Moment bounds for a linear bridge between two t₂g¹ ions

The cluster has eight orbitals and six electrons, with model parameters in eV:
- ion A: orbitals xz, yz and xy at ε = 0.4, with xz and yz raised by 0.5; U = 5, J = 0.8
- ligand L: orbitals x and y at ε = −6; U = 3, J = 0.6
- ion B: orbitals xz, yz and xy at ε = 0.4, with xz raised by 0.5; U = 5, J = 0.8
Each atom has Σ εᵢnᵢ + U Σ nᵢ↑nᵢ↓, plus Kanamori's (U − 5J/2)nᵢnⱼ − 2J Sᵢ·Sⱼ + J(c†ᵢ↑c†ᵢ↓cⱼ↓cⱼ↑ + h.c.) for each pair of its orbitals. The hopping −t Σσ (c†ᵢσ cⱼσ + h.c.) has t = 0.4 for A(xz)–L(x), A(yz)–L(y), B(xz)–L(x) and B(yz)–L(y).

E(S) is this finite model's lowest energy with total spin S, measured from −11.2 eV, the rounded minimum without hopping. Do high-degree operators on single atoms or bilinears between atoms give the better lower bound?

Bounds are rounded outwards (lower ones down, upper ones up). Gaps and percentages come from the printed numbers, and those marked ≤ are rounded up.

Writing n(s) for n electrons with spin s, the interacting atoms have these lowest energies at and near their fillings:
- A: 0(0) at 0; 1(1/2) at 0.4; 2(0) at 5.254; 2(1) at 3.9
- L: 2(0) at −9.6; 2(1) at −10.8; 3(1/2) at −12; 4(0) at −12
- B: 0(0) at 0; 1(1/2) at 0.4; 2(0) at 5; 2(1) at 3.4

Without hopping, a lowest state has 1(1/2) on A, 4(0) on L and 1(1/2) on B, at 0.4 − 12 + 0.4. With it, numerical eigenvectors give E(0) ≤ −0.33505, E(1) ≤ −0.33496, E(2) ≤ 2.8763 and E(3) ≤ 7.6706. For certified lower bounds we minimize ⟨H⟩ over symmetric moments that make ⟨X†Y⟩ positive semidefinite for X and Y in one list for the whole cluster, in a state annihilated by Σnᵢ − 6, by the total Sᶻ − S and S⁺, and by operators that lead to an impossible sector. The list always has 1, c, c† and the bilinears within each atom.

One route adds the bilinears between atoms, which gives the D, Q and G conditions. The other makes each interacting atom's density matrix positive, and adds the spin-½ parts of its cubic operators c†cc and quintic ones c†c†ccc, with adjoints, in which just one orbital, a hopping one, appears an odd number of times. For example, with A's orbitals numbered in order, the commutator of c₁↑ with that atom's energy is 0.9c₁↑ + 5n₁↓c₁↑ + 2.6n₂↑c₁↑ + 3.4n₂↓c₁↑ − 0.8S⁻₂c₁↓ + 0.8c†₁↓c₂↓c₂↑ + 2.6n₃↑c₁↑ + 3.4n₃↓c₁↑ − 0.8S⁻₃c₁↓ + 0.8c†₁↓c₃↓c₃↑. Spin dressing adds Sᶻc↑ + S⁻c↓, with an ion's spin and another atom's hopping electron.

constraints | moments for each S | seconds | E(0) ≥ | E(1) ≥ | gap/|E(0)|
atomic density matrices | 185, 383 | 0.5 | −0.3707 | −0.3694 | 11%
those + cubic | 467, 947 | 1.6 | −0.3386 | −0.3365 | 1.1%
those + cubic + quintic | 2609, >3600 | 15 | −0.3370 | not solved | 0.58%
DQG | 280, 678 | 1.3 | −0.3379 | −0.3361 | 0.85%
DQG + atomic density matrices | 341, 803 | 1.8 | −0.3372 | −0.33594 | 0.64%
both routes | 2693, >3600 | 16 | −0.33579 | not solved | 0.22%
both + spin dressing | 3051, >3600 | 17 | −0.33547 | not solved | 0.13%

For the singlet, which hopping takes down to −0.335 eV, DQG leaves 1.5 times the gap that the atomic route does. These are some uncertified optimal moments for S = 0, each rounded on its own, where a hop is Σσ (c†c + h.c.).

mean of | first row | with cubic | DQG | last row | trial state, symmetrized
electrons in A(xz) | 0.024 | 0.021 | 0.021 | 0.020 | 0.020
electrons in A(yz) | 0.024 | 0.021 | 0.021 | 0.020 | 0.020
electrons in A(xy) | 1.000 | 1.000 | 1.000 | 1.000 | 1.000
electrons in L(x) | 1.952 | 1.959 | 1.959 | 1.960 | 1.960
electrons in L(y) | 1.944 | 1.953 | 1.952 | 1.954 | 1.954
electrons in B(xz) | 0.024 | 0.021 | 0.021 | 0.020 | 0.020
electrons in B(yz) | 0.032 | 0.037 | 0.028 | 0.027 | 0.026
electrons in B(xy) | 1.000 | 0.988 | 0.999 | 0.999 | 1.000
spin squared on A | 0.810 | 0.790 | 0.790 | 0.789 | 0.788
spin squared on B | 0.821 | 0.797 | 0.797 | 0.795 | 0.795
hop A(xz)–L(x) | 0.435 | 0.395 | 0.394 | 0.390 | 0.389
hop A(yz)–L(y) | 0.432 | 0.394 | 0.392 | 0.388 | 0.387
hop L(x)–B(xz) | 0.435 | 0.396 | 0.393 | 0.389 | 0.388
hop L(y)–B(yz) | 0.502 | 0.451 | 0.450 | 0.444 | 0.443
spin product of A and B | −0.776 | −0.761 | −0.760 | −0.760 | −0.760

Scaling every hopping changes the comparison as follows.

S | factor | E(S) ≤ | with cubic | gap | DQG | gap
0 | 0.25 | −0.021819 | −0.021844 | 0.11% | −0.021840 | ≤0.10%
0 | 0.5 | −0.08651 | −0.08683 | 0.37% | −0.08678 | 0.31%
0 | 2 | −1.2124 | −1.2373 | 2.1% | −1.2294 | 1.4%
0 | 4 | −3.8722 | −3.9558 | 2.2% | −3.9226 | 1.3%
1 | 0.25 | −0.021819 | −0.021828 | ≤0.05% | −0.021827 | ≤0.04%
1 | 0.5 | −0.086510 | −0.08663 | 0.14% | −0.086600 | 0.10%
1 | 2 | −1.2115 | −1.2247 | 1.1% | −1.2189 | 0.61%
1 | 4 | −3.8681 | −3.9190 | 1.3% | −3.8912 | 0.60%